Frustrating spins 1/2 on a strip of 6 edge-sharing triangles

All 8 sites have spin s = 1/2. H = Σ J Sᵢ·Sⱼ over 13 bonds:
J = 4 on 1–3, 3–5, 4–6, 6–8
J = 1 on 2–3, 3–4, 5–6, 6–7
J = x on 1–2, 2–4, 4–5, 5–7, 7–8
As x rises from 0, bound the first point x* at which the ground state's total spin changes.

Bounds are rounded outwards (lower ones down, upper ones up), and the intercepts and slopes of the states' lines are rounded up. Percentages come from the printed bounds.

Write H = A + xB. For x ≤ 0, Lieb–Mattis applies to the sublattices {1,2,4,5,7,8} and {3,6}, of spins 6×1/2 = 3 and 2×1/2 = 1, so S = 2. Let E be the lowest energy with S = 2, and F that of the other 4 sectors. Certified diagonalization (<0.1 s) gives, at x = 0:
S | multiplets | energy ≥ | slope ⟨B⟩ ≤
0 | 14 | −8.055 | −0.729
1 | 28 | −8.289 | 0.174
2 | 20 | −8.465 | 0.969
3 | 7 | −2.156 | 1.143
4 | 1 | 4.999 | 1.251

Split B into solvable pieces, with S(…) summing spins:
  S₂·S(1,4) ≥ −(1/2)×(1 + 1) = −1; likewise S₇·S(5,8)
  S₄·S₅ ≥ −(1/2)×(1/2 + 1) = −0.75
So B ≥ −2×1 − 0.75 = −2.75. By Weyl, F ≥ −8.289 − 2.75x while E's state at x = 0 gives E ≤ −8.464 + 0.969x, so x* ≥ 0.175/3.719 ≥ 0.0470.

E and F are concave, so they lie above their chords and below their states' lines ⟨A⟩ + x⟨B⟩. The spin holds while one of E's lines is under F's chords, and has changed once one of F's lines is under E's chords. A coarse scan first finds the spin changed at x = 0.5, so start there.
x = 0.5: E ≥ −7.995 with line −8.448 + 0.908x, and F ≥ −8.559 (S = 0) with line −7.946 − 1.223x.
  −8.464 + 0.969x minus F's chord is −0.175 at 0 and 0.5795 at 0.5, so x* ≥ 0.5×0.175/0.7545 ≥ 0.11.
  S = 1's line from x = 0, −8.288 + 0.174x, minus E's chord is 0.177 at 0 and −0.206 at 0.5, so x* ≤ 0.5×0.177/0.383 ≤ 0.24.
x = 0.2: E ≥ −8.274 with line −8.462 + 0.946x, and F ≥ −8.263 (S = 1) with line −8.279 + 0.089x.
  [0, 0.2] is safe: at worst, at 0.2, −8.272 < −8.263.
  −8.462 + 0.946x minus F's chord is −0.0098 at 0.2 and 0.57 at 0.5, so x* ≥ 0.2 + 0.3×0.0098/0.5798 ≥ 0.205.
  −8.279 + 0.089x minus E's chord is 0.0128 at 0.2 and −0.2395 at 0.5, so x* ≤ 0.2 + 0.3×0.0128/0.2523 ≤ 0.216.
x = 0.22: E ≥ −8.2542 with line −8.4616 + 0.9434x, and F ≥ −8.2605 (S = 1) with line −8.2781 + 0.0803x.
  −8.4616 + 0.9434x minus F's chord is −0.00992 at 0.2 and 0.006448 at 0.22, so x* ≥ 0.2 + 0.02×0.00992/0.016368 ≥ 0.2121.
  −8.2781 + 0.0803x minus E's chord is 0.01196 at 0.2 and −0.006234 at 0.22, so x* ≤ 0.2 + 0.02×0.01196/0.018194 ≤ 0.2132.
x = 0.2126: E ≥ −8.2612 with line −8.4618 + 0.9443x, and F ≥ −8.2611 (S = 1) with line −8.2788 + 0.0834x.
  −8.4618 + 0.9443x minus F's chord is −0.00994 at 0.2 and 0.00005818 at 0.2126, so x* ≥ 0.2 + 0.0126×0.00994/0.00999818 ≥ 0.2125.
  −8.2788 + 0.0834x minus E's chord is 0.00013084 at 0.2126 and −0.006252 at 0.22, so x* ≤ 0.2126 + 0.0074×0.00013084/0.00638284 ≤ 0.2128.

So 0.2125 ≤ x* ≤ 0.2128. The width is 0.14% of the lower end, and Weyl's bound reached 22% of that end. To first order in x, S = 1 would cross at (−8.289 + 8.465)/(0.969 − 0.174) ≈ 0.221. Classical spins start to cant near 0.351. Further diagonalization finds a ground state with S = 1 at x = 0.214; S = 0 at x = 0.5, 1, 1.5, 2, 3, 5 and 10.